A ladder of bounds on the lowest ¹A′, ³A′ and ³A″ levels of BeH₂⁴⁺ (isosceles triangle with apex angle 90°, R = 0.8 bohr)

Two electrons move in the continuum around fixed nuclei: Be and H(2) are each a distance R from H(1), at an angle of 90°, where R = 0.8. In atomic units Ĥ = h₁ + h₂ + 1/r₁₂, with h = −∇²/2 − 4/r_Be − 1/r_H(1) − 1/r_H(2). Energies omit the nuclear repulsion, 1/0.8 + 4/0.8 + 4/1.131 ≈ 9.79. The point group is Cs, with Be at (0.30, 0, 0), H(1) at (−0.42, −0.36, 0) and H(2) at (−0.78, 0.36, 0). In each of the sectors ¹A′ (totally symmetric), ³A′ and ³A″ (transforming like z), the levels are E₀ ≤ E₁ ≤ …, with each multiplet counted once. Enclose E₀.

Bounds are rounded outwards (lower ones and ρ down, upper ones up). Percentage gaps come from the printed numbers.

The simplest bound unites the centres. With the hydrogen-like g_A = −∇²/2 − 6/r_A, h = (2/3)g_Be + (1/6)g_H(1) + (1/6)g_H(2), so dropping the repulsion and filling each g's shells gives at least −36 for singlets (1s²) and −22.5 for triplets (1s 2s). The states of h below −1.45 are counted by the eigenvalues above 1 of its Birman–Schwinger kernel. Expanding that in 1518 Sturmians, with a bound on the rest, shows that eigenvalue number 15 is at most 0.919, so there are only 14: 10×a′ + 4×a″. Gaussian orbitals |i⟩ approximate those, and 11×a′ + 4×a″ more allow for correlation. Bounds on their residuals prove h ≥ Σ eᵢ|i⟩⟨i| − 1.45(1 − P), where P projects on all 29. These are the main ones used below, with their radius about the centre of charge, their mean inverse distance from each kind of centre (which shows where they sit) and their e:

orbital | √⟨r²⟩ | ⟨1/r_Be⟩ | ⟨1/r_H(1)⟩ | ⟨1/r_H(2)⟩ | e
1a′ | 0.506 | 3.97 | 1.31 | 0.91 | −10.172
2a′ | 0.950 | 1.30 | 1.71 | 1.52 | −4.762
3a′ | 1.11 | 1.14 | 1.11 | 0.97 | −3.784
1a″ | 1.14 | 1.15 | 0.95 | 0.80 | −3.608
4a′ | 1.5 | 1.11 | 0.70 | 0.58 | −3.194
5a′ | 1.8 | 0.77 | 0.77 | 0.93 | −2.213
2a″ | 1.9 | 0.66 | 0.65 | 0.67 | −2.002
3a″ | 2.0 | 0.60 | 0.60 | 0.55 | −1.879
4a″ | 2.6 | 0.56 | 0.50 | 0.45 | −1.729

¹A′ has 21·22/2 (a′⊗a′) + 8·9/2 (a″⊗a″) = 267 configurations. ³A′ has 21·20/2 (a′⊗a′) + 8·7/2 (a″⊗a″) = 238 configurations. ³A″ has 21·8 (a′⊗a″) = 168 configurations. Without repulsion a configuration has its bare energy, the sum of its e. A state with an electron outside P is only known to lie above −10.172 − 1.45 = −11.622, a ceiling on every bound from these orbitals. Bazley's projection restores part of the repulsion: by Cauchy–Schwarz, 1/r₁₂ is at least the operator that is (Q r₁₂ Q)⁻¹ on a set Q of configurations and 0 elsewhere, so that replacement lowers every level.

Alone in Q, a configuration is lifted by 1/⟨r₁₂⟩, which is less than its true ⟨1/r₁₂⟩, while the others stay at their bare energies. The lowest few are:

sector | configuration | bare | ⟨r₁₂⟩ | bare + 1/⟨r₁₂⟩ | ⟨1/r₁₂⟩
¹A′ | (1a′)² | −10.172 − 10.172 = −20.344 | 0.5498 | −18.53 | 2.48
¹A′ | 1a′ 2a′ | −10.172 − 4.762 = −14.934 | 1.041 | −13.97 | 1.31
¹A′ | 1a′ 3a′ | −10.172 − 3.784 = −13.956 | 1.080 | −13.03 | 1.20
¹A′ | 1a′ 4a′ | −10.172 − 3.194 = −13.366 | 1.321 | −12.61 | 1.06
³A′ | 1a′ 2a′ | −10.172 − 4.762 = −14.934 | 1.137 | −14.05 | 1.02
³A′ | 1a′ 3a′ | −10.172 − 3.784 = −13.956 | 1.165 | −13.10 | 1.02
³A′ | 1a′ 4a′ | −10.172 − 3.194 = −13.366 | 1.359 | −12.63 | 0.874
³A′ | 1a′ 5a′ | −10.172 − 2.213 = −12.385 | 1.781 | −11.82 | 0.698
³A″ | 1a′ 1a″ | −10.172 − 3.608 = −13.780 | 1.172 | −12.93 | 1.02
³A″ | 1a′ 2a″ | −10.172 − 2.002 = −12.174 | 1.873 | −11.64 | 0.639
³A″ | 1a′ 3a″ | −10.172 − 1.879 = −12.051 | 1.945 | −11.54 | 0.600
³A″ | 1a′ 4a″ | −10.172 − 1.729 = −11.901 | 2.421 | −11.49 | 0.523

With Q made of all configurations of the lowest orbitals (11 s in all), each sector's first two levels are bounded as follows:

orbitals | size of Q in ¹A′ | E₀ ≥ | E₁ ≥ | size of Q in ³A′ | E₀ ≥ | E₁ ≥ | size of Q in ³A″ | E₀ ≥ | E₁ ≥
1 | 1 | −18.526 | −14.934 | 0 | −14.934 | −13.956 | 0 | −13.780 | −12.174
2 | 3 | −18.486 | −13.956 | 1 | −14.055 | −13.956 | 0 | −13.780 | −12.174
3 | 6 | −18.482 | −13.934 | 3 | −14.055 | −13.366 | 0 | −13.780 | −12.174
4 | 7 | −18.479 | −13.933 | 3 | −14.055 | −13.366 | 3 | −12.926 | −12.174
6 | 16 | −18.437 | −13.907 | 10 | −14.032 | −13.087 | 5 | −12.919 | −12.174
9 | 31 | −18.430 | −13.888 | 22 | −14.021 | −13.083 | 14 | −12.913 | −12.051
14 | 65 | −18.419 | −13.886 | 51 | −14.019 | −13.059 | 40 | −12.889 | −11.631
21 | 141 | −18.364 | −13.831 | 120 | −13.990 | −13.027 | 90 | −12.860 | ceiling
29 | 267 | −18.157 | −13.757 | 238 | −13.956 | −12.995 | 168 | −12.827 | ceiling

For a normalized ψ of K symmetrized correlated Gaussians, λ = ⟨Ĥ⟩ is an upper bound and r = (Ĥ − λ)ψ is the residual. If λ < ρ ≤ E₁, then (Ĥ − E₀)(Ĥ − ρ) ≥ 0, which gives Temple's E₀ ≥ λ − ‖r‖²/(ρ − λ). Even with half its kinetic energy, h is certified to stay above −18.8. So with T the electrons' kinetic energy and any s > 0, Ĥ + c ≥ (T + s)/2 for c = 37.6 + s/2. Dividing the product by Ĥ + c discounts the residual's short wavelengths, and gives the weighted bound E₀ ≥ λ − μ(ρ + c)/(ρ − λ) for a certified μ ≥ 2⟨r|(T + s)⁻¹|r⟩. Both norms are rounded up far enough to cover the rounding of λ.

¹A′ has ρ = −13.757, s = 10 and c = 42.6:

K | λ | ‖r‖² | μ | Temple's bound | weighted bound | seconds
4 | −17.912 | 74.4 | 0.202 | −35.9 | −19.315 | 0.1
8 | −17.989 | 42.1 | 0.0525 | −27.94 | −18.347 | 0.2
16 | −18.0090 | 25.1 | 0.0111 | −23.92 | −18.0843 | 0.5
32 | −18.0130 | 11.3 | 0.00164 | −20.67 | −18.0242 | 0.8
64 | −18.01365 | 3.47 | 0.000166 | −18.829 | −18.01478 | 2.2
128 | −18.013706 | 1.84 | 1.66×10⁻⁵ | −18.446 | −18.013819 | 8.3
256 | −18.0137114 | 0.991 | 2.33×10⁻⁶ | −18.247 | −18.0137272 | 31

In the last row ρ − λ = 4.2567114, so the weighted bound subtracts 2.33×10⁻⁶·28.843/4.2567114 ≤ 0.0000158.

³A′ has ρ = −12.995, s = 10 and c = 42.6:

K | λ | ‖r‖² | μ | Temple's bound | weighted bound | seconds
4 | −13.718 | 59.9 | 0.298 | −96.6 | −25.921 | 0.07
8 | −13.872 | 37.0 | 0.129 | −56.1 | −18.227 | 0.2
16 | −13.928 | 23.6 | 0.0336 | −39.3 | −14.995 | 0.4
32 | −13.942 | 14.4 | 0.00696 | −29.2 | −14.160 | 1
64 | −13.9454 | 5.17 | 0.000931 | −19.39 | −13.9745 | 2.8
128 | −13.94572 | 2.67 | 0.000122 | −16.76 | −13.94952 | 7.5
256 | −13.945767 | 1.09 | 1.76×10⁻⁵ | −15.10 | −13.946316 | 31

In the last row ρ − λ = 0.950767, so the weighted bound subtracts 1.76×10⁻⁵·29.605/0.950767 ≤ 0.000549.

³A″ has ρ = −11.622, s = 10 and c = 42.6:

K | λ | ‖r‖² | μ | Temple's bound | weighted bound | seconds
4 | −12.721 | 50.7 | 0.162 | −58.9 | −17.288 | 0.1
8 | −12.789 | 30.7 | 0.0408 | −39.1 | −13.873 | 0.3
16 | −12.810 | 12.3 | 0.00905 | −23.2 | −13.046 | 0.7
32 | −12.8150 | 6.75 | 0.00174 | −18.48 | −12.8602 | 1.5
64 | −12.8156 | 2.73 | 0.000398 | −15.11 | −12.8260 | 4.4
128 | −12.81582 | 1.84 | 8.11×10⁻⁵ | −14.36 | −12.81793 | 15
256 | −12.815854 | 0.957 | 1.90×10⁻⁵ | −13.618 | −12.816348 | 49

In the last row ρ − λ = 1.193854, so the weighted bound subtracts 1.90×10⁻⁵·30.978/1.193854 ≤ 0.000494.

Here are the lower bounds together. In brackets is each one's gap to the best upper bound, relative to the ionization energy (the ion's ground energy, from a separate trial function, less this level's upper bound: −10.171 + 18.013 = 7.842 for ¹A′, −10.171 + 13.945 = 3.774 for ³A′, −10.171 + 12.815 = 2.644 for ³A″).

method | ¹A′ | ³A′ | ³A″
united centres | −36 (229%) | −22.5 (227%) | −22.5 (366%)
bare | −20.344 (30%) | −14.934 (26%) | −13.780 (36%)
Bazley, one configuration | −18.526 (6.5%) | −14.055 (2.9%) | −12.928 (4.2%)
Bazley, 29 orbitals | −18.157 (1.8%) | −13.956 (0.27%) | −12.827 (0.42%)
Temple | −18.247 (3.0%) | −15.10 (31%) | −13.618 (30%)
weighted | −18.0137272 (0.00020%) | −13.946316 (0.015%) | −12.816348 (0.019%)
E₀ ∈ | [−18.0137272, −18.0137114] | [−13.946316, −13.945767] | [−12.816348, −12.815854]

³A′ − ¹A′ is in [4.0673954, 4.0679602], and the first row whose bound on ³A′ proves that order is "bare". ³A″ − ¹A′ is in [5.1973634, 5.1978732], and the first row whose bound on ³A″ proves that order is "bare". Adding at least 9.785 for the centres puts ¹A′ above −8.229, at least 5.368 above separated ground-state Be²⁺ + H⁺ + H⁺ (at most −(4 − 5/16)² ≤ −13.597, by a screened 1s² trial function). Adding at least 9.785 for the centres puts ³A′ above −4.162, at least 4.338 above separated ground-state Be³⁺ + H + H⁺ (−8 − 1/2 = −8.5). The lowest triplet is ³A′, as the same methods give ³A″ ≥ −12.816348. The last trial functions have these means, which are not bounds (Σ runs over the electrons, and equivalent centres are averaged):

state | kinetic energy | r₁₂ | 1/r₁₂ | Σ1/r_Be | Σ1/r_H(1) | Σ1/r_H(2)
¹A′ | 13.582 | 0.621 | 2.175 | 7.315 | 2.654 | 1.855
³A′ | 11.016 | 1.22 | 0.950 | 5.142 | 2.900 | 2.445
³A″ | 9.909 | 1.32 | 0.907 | 4.937 | 2.198 | 1.684